Weighted clusters for the spin-1 bilinear-biquadratic model on the trellis lattice, J = (0.5, 1, 0.6), b = 0.5

Spins 1 sit on the infinite trellis lattice (3³.4²). Its 2D cell has two sites (A1, A2), and A1(1,0) is A1 shifted by (1,0) cells. Each cell's five bonds form three symmetry classes:
class 1, J₁ = 0.5: A1–A1(1,0), A2–A2(1,0) (making chains)
class 2, J₂ = 1: A1–A2, A1–A2(1,0) (making chains)
class 3, J₃ = 0.6: A1–A2(0,1) (making dimers)
H = Σ J [Sᵢ·Sⱼ + b (Sᵢ·Sⱼ)²] counts each bond once, with b = 0.5 and ħ = 1. Bound the ground-state energy per site, e.

Bounds are rounded outwards (lower ones down, upper ones up). Unless stated otherwise, gaps and percentages come from the printed numbers.

Let c₁, c₂, c₃ be the means of ⟨S·S⟩ over each class and q₁, q₂, q₃ those of ⟨(S·S)²⟩ over each class. Then e = 0.5 c₁ + c₂ + 0.3 c₃ + 0.25 q₁ + 0.5 q₂ + 0.15 q₃. One bond has S·S = −2, −1, 1 at total spin 0, 1, 2, with levels 0, −0.25, 0.75 in class 1; 0, −0.5, 1.5 in class 2; 0, −0.3, 0.9 in class 3. Term by term, e ≥ −0.25 − 0.5 − (1/2) × 0.3 = −0.9000.

Any state bounds e from above. These repeat a unit along the given cell vectors, perhaps with commuting or disjoint gates on top, so that interval arithmetic can evaluate them on the infinite lattice.
optimized unit | repeated by | e ≤
twelve unentangled spins | (3,0) (1,−2) | 0.4039
two 10-site clusters | (4,−2) (3,1) | 0.1161
three 8-site clusters joined by eight 3-site gates | (4,−2) (2,2) | 0.0759

For Anderson's cluster bound, spread one cell's total couplings, 1 for c₁, 2 for c₂, 0.6 for c₃, 0.5 for q₁, 1 for q₂ and 0.3 for q₃, over the matching terms in a cluster, to make an operator W. Averaged over its symmetry copies, ⟨W⟩ = 2e in the ground state, so e ≥ λ/2 for its lowest eigenvalue λ. The weights can be tuned, and other terms added with weights that cancel over equivalent places, since neither changes that average. These are five of 28 clusters tried with tuned weights, each the best trade-off of bound and simplicity in its size range, except IV, picked as a weaker contrast:
I, A1 with two of its five neighbours and two further sites: A1, A2, A2(1,0), A1(0,−1), A1(1,−1)
II, A1 with its five neighbours: A1, A2(0,1), A2, A2(1,0), A1(1,0), A1(−1,0)
III, A1 with its five neighbours and two further sites: A1, A2(0,1), A2, A2(1,0), A1(1,0), A1(−1,0), A2(−1,0), A2(2,0)
IV, a square with two of its ten neighbours and two further sites: A1, A1(1,0), A2(1,1), A2(0,1), A1(0,1), A2(1,0), A1(1,−1), A2(0,2)
V, A1 with its five neighbours and four further sites: A1, A2(0,1), A2, A2(1,0), A1(1,0), A1(−1,0), A2(1,1), A2(−1,1), A2(−1,0), A2(2,0)

The table has certified lower bounds on e, with the number of free weights in brackets. The gap is from a row's best bound to the best trial state's energy, relative to 1.1241, that state's depth below the infinite-temperature energy 1.2.
cluster | sites | bonds by class | equal weights | tuned weights | added pair terms | added four-site terms | gap | seconds
I | 5 | 2+2+2 | −0.6001 | −0.5984 (2) | none free | none free | 60% | 0.1
II | 6 | 3+4+1 | −0.1929 | −0.1240 (4) | none free | none free | 18% | 0.1
III | 8 | 5+6+1 | −0.2669 | −0.0959 (8) | −0.0942 (12) | −0.0882 (30) | 15% | 2
IV | 8 | 2+4+4 | −0.5825 | −0.5805 (2) | −0.5761 (4) | none free | 58% | 0.4
V | 10 | 7+6+3 | −0.1827 | −0.0783 (12) | −0.0647 (26) | not run | 13% | 31
On V, tuned weights close 40% of the gap from −0.1827 and added pair terms 5.3%. The 6 sites of II beat the 8 of IV by 0.4521.

Number the sites of V from 1 to 10. Each row's terms share its weight evenly.
for | terms | equal weight | mean in a ground state of that W | tuned weight
c₁ | 1–5, 1–6 | 2/7 | −0.254 | 0.6284
c₁ | 2–7, 2–8 | 2/7 | −0.940 | 0.0193
c₁ | 3–4 | 1/7 | −0.191 | 0.1937
c₁ | 3–9, 4–10 | 2/7 | −0.561 | 0.1586
c₂ | 1–3, 1–4 | 2/3 | −0.787 | 1.1215
c₂ | 3–6, 4–5 | 2/3 | −0.903 | 0.5591
c₂ | 5–10, 6–9 | 2/3 | −0.980 | 0.3194
c₃ | 1–2 | 0.2 | −0.680 | 0.3326
c₃ | 5–7, 6–8 | 0.4 | −0.662 | 0.2674
q₁ | 1–5, 1–6 | 1/7 | 1.344 | 0.3339
q₁ | 2–7, 2–8 | 1/7 | 1.224 | 0.0441
q₁ | 3–4 | 1/14 | 1.296 | 0.0384
q₁ | 3–9, 4–10 | 1/7 | 1.170 | 0.0836
q₂ | 1–3, 1–4 | 1/3 | 1.305 | 0.4983
q₂ | 3–6, 4–5 | 1/3 | 1.172 | 0.2265
q₂ | 5–10, 6–9 | 1/3 | 1.266 | 0.2752
q₃ | 1–2 | 0.1 | 1.556 | 0.1714
q₃ | 5–7, 6–8 | 0.2 | 1.571 | 0.1286
Equal weights let c₁ be −0.940 on 2–7 but −0.191 on the equivalent 3–4. Tuning gives these two terms the weights 0.0097 and 0.19, and both means become −0.400 in a mixture of the tuned W's lowest states. For total Sᶻ = 0, 1, 2, 3, 4, W's lowest levels are −0.1565, −0.1565, −0.1536, −0.1360, −0.0286, and no other sector goes below the least of them. With these rounded weights, interval Cholesky factorization proves W ≥ −0.1566, so e ≥ −0.0783.

That optimum still tells apart operators that the lattice makes equivalent. Added terms equalize the sets (a), (b) and (c) in turn, each the best of up to four tried, using four of the 14 further free weights.
set | added terms | mean just before its turn | weight
(a) | S·S on 2–9, 2–10 | −0.894 | −0.0774
(a) | S·S on 3–7, 4–8 | −0.476 | 0.0774
(b) | (S·S)² on 2–9, 2–10 | 1.397 | −0.0345
(b) | (S·S)² on 3–7, 4–8 | 1.603 | 0.0345
(c) | S·S on 2–3, 2–4 | 0.251 | 0.0137
(c) | S·S on 3–8, 4–7 | 0.328 | 0.0017
(c) | S·S on 7–10, 8–9 | 0.059 | −0.0154
The 18 earlier weights are now 0.6421, 0.004, 0.147, 0.2069, 1.2465, 0.4658, 0.2877, 0.4005, 0.1995, 0.3519, 0.0218, 0.0104, 0.1159, 0.6208, 0.1706, 0.2086, 0.1929, 0.1071. With this rounding, W ≥ −0.1379, so e ≥ −0.0690, a gain of 0.0093. With unrounded weights, the three steps bring 70%, 22% and 8% of the gain. The table's −0.0647 comes from a separate certificate, with all 26 free weights tuned to seven decimals.

The best lower bound is the table's entry for V with added pair terms, whose certificate isn't printed. So −0.0647 ≤ e ≤ 0.0759, which is 0.3280 to 0.4686 below the unentangled state's 0.4039. Diagonalizing 12 sites with periods (3,0) (1,−2) gives an uncertified −0.0585.
uncertified mean | optimum of cluster V | best trial state | difference × coefficient in e
c₁ | −0.3946 | −0.3506 | 0.0220
c₂ | −0.8302 | −0.8312 | −0.0010
c₃ | −0.7468 | −0.4981 | 0.0746
q₁ | 1.3236 | 1.3562 | 0.0082
q₂ | 1.2437 | 1.3051 | 0.0307
q₃ | 1.5613 | 1.6008 | 0.0059
The last column adds up to 0.1404, which differs from cluster V's gap of 0.1406 owing to rounding.

Retuning cluster III, without added terms, at other values of b gives these bounds, beside some of its uncertified means:
b | e ≥ | q₁ | q₂ | q₃
−0.1 | −1.7729 | 1.51 | 1.80 | 2.56
0.1 | −1.1540 | 1.39 | 1.54 | 2.21
0.3 | −0.6017 | 1.33 | 1.40 | 1.93
0.7 | 0.3574 | 1.29 | 1.15 | 1.34
0.9 | 0.7859 | 1.25 | 1.10 | 1.22
1.3 | 1.5931 | 1.18 | 1.05 | 1.09
Used as a trial state at another b, the original ground state has energy e + (0.5 q₁ + q₂ + 0.3 q₃)(b − 0.5), which can't be below that row's bound. Since e ≤ 0.0759, b = 1.3 gives 0.5 q₁ + q₂ + 0.3 q₃ ≥ (1.5931 − 0.0759)/0.8 ≥ 1.896 and b = 0.1 gives 0.5 q₁ + q₂ + 0.3 q₃ ≤ (−1.1540 − 0.0759)/(−0.4) ≤ 3.075.